Glauber dynamics of the Ising model with mixed couplings on the three-leg tube

Every site of the three-leg tube (each site has 2 leg bonds and 2 rung bonds) has a spin + or −. A configuration's weight has a factor 6 per leg bond with equal spins and 9/10 per rung bond with equal spins. At rate 1 each site is redrawn given the rest. Bound the generator's least nonzero decay rate Δ, for all large periodic systems whose length is a multiple of 6 cells.

All bounds and ranges are rounded outwards (lower limits down, upper ones up). The percentage width comes from the printed bounds.

Dobrushin's bound. A one-site difference between two coupled copies heals at rate 1. It spreads to a neighbour no faster than its influence, the total variation by which it changes that neighbour's law. So Δ ≥ 1 − Σ influence. Throughout, outside neighbours are treated as independent, even if shared or adjacent, which only adds cases. A site's law, as one neighbour (the partner) changes, with one row for each value of its odds:
other neighbours | odds +:− without the partner | P(+) if the partner is +, − | influence (decimals rounded up)
leg bond:
leg +, rung ++ | 243:50 | 729/754, 81/181 | 0.5194
leg +, rung +− | 6:1 | 36/37, 1/2 | 35/74
leg +, rung −− | 200:27 | 400/409, 100/181 | 0.4256
leg −, rung ++ | 27:200 | 81/181, 9/409 | 0.4256
leg −, rung +− | 1:6 | 1/2, 1/37 | 35/74
leg −, rung −− | 50:243 | 100/181, 25/754 | 0.5194
rung bond:
leg ++, rung + | 162:5 | 729/754, 36/37 | 171/27898
leg ++, rung − | 40:1 | 36/37, 400/409 | 76/15133
leg +−, rung + | 9:10 | 81/181, 1/2 | 19/362
leg +−, rung − | 10:9 | 1/2, 100/181 | 19/362
leg −−, rung + | 1:40 | 9/409, 1/37 | 76/15133
leg −−, rung − | 5:162 | 1/37, 25/754 | 171/27898
With the largest influences rounded up, 1 − (2·0.5194 + 2·19/362) is about −0.14, so it fails.

Pairs. Minus the generator is a sum H of projectors hₓ = 1 − (conditional average over site x), which commute unless adjacent, so H² ≥ H + Σ{h,h′} over bonds. Also {h,h′} ≥ −c(h + h′), with c the two sites' maximal correlation given the rest. The largest distinct values:
bond | their odds without each other | joint weights | c²
leg | 243:50, 243:50 | [[59049,2025], [2025,2500]] | 0.2697
rung | 9:10, 9:10 | [[81,100], [100,100]] | 1900²/(181·200·181·200) = 361/131044
So the largest c on each bond equals the largest influence, and this gains nothing on Dobrushin.

Clusters. A semidefinite program shares the products in H² among the bonds and the connected sets of k sites, so that each set's Σb{h,h′} + Σah is ≥ 0 for every boundary. Then Δ ≥ 1 − Σa, summed over the sets that contain a site.
k | shapes | boundary cases | Δ ≥ (each a constant) | Δ ≥ (each a depends on the neighbours) | unknowns in the latter | seconds
2 | 2 | 42 | fails (≈ −0.14) | fails (≈ −0.048) | 24 | 0.02
3 | 3 | 259 | fails (≈ −0.062) | none | 100 | 0.2
4 | 7 | 1645 | fails (≈ −0.038) | 0.00904 | 273 | 14
Without the positive products of non-neighbours, k = 4 gives 0.00336.

Upper bound. Δ ≤ ⟨H²⟩/⟨H⟩ for any test function. Take Σεₓuₓ, with u = 1, −1 on +, − and ε having phases in multiples of π/3 whose differences have mean cosine 1 on leg bonds and −1/2 on rung bonds (averaging over the pattern's symmetric images gives every such bond that mean). With dₓ = hₓuₓ, the ratio is 1 + 2Σ_bonds Re(ε*ε′)⟨dd′⟩/Σ_sites |ε|²⟨d²⟩. Each average lies between its extremes over all boundary conditions of a surrounding patch:
patch | ⟨d²⟩ | ⟨dd′⟩ leg | ⟨dd′⟩ rung | Δ ≤
8 sites (0.02 s) | 0.156 to 0.581 | −0.237 to −0.079 | 0.0016 to 0.0175 | 0.726
10 sites (0.02 s) | 0.182 to 0.5 | −0.231 to −0.081 | 0.0019 to 0.0149 | 0.673
14 sites (0.03 s) | 0.209 to 0.442 | −0.193 to −0.101 | 0.0028 to 0.0102 | 0.537
20 sites (0.6 s) | 0.247 to 0.384 | −0.174 to −0.117 | 0.00379 to 0.00764 | 0.381
Per cell, the last is 1 + (−6·0.117 − 3·0.00379)/(3·0.384). So 0.00904 ≤ Δ ≤ 0.381, a width of 98% of the upper bound.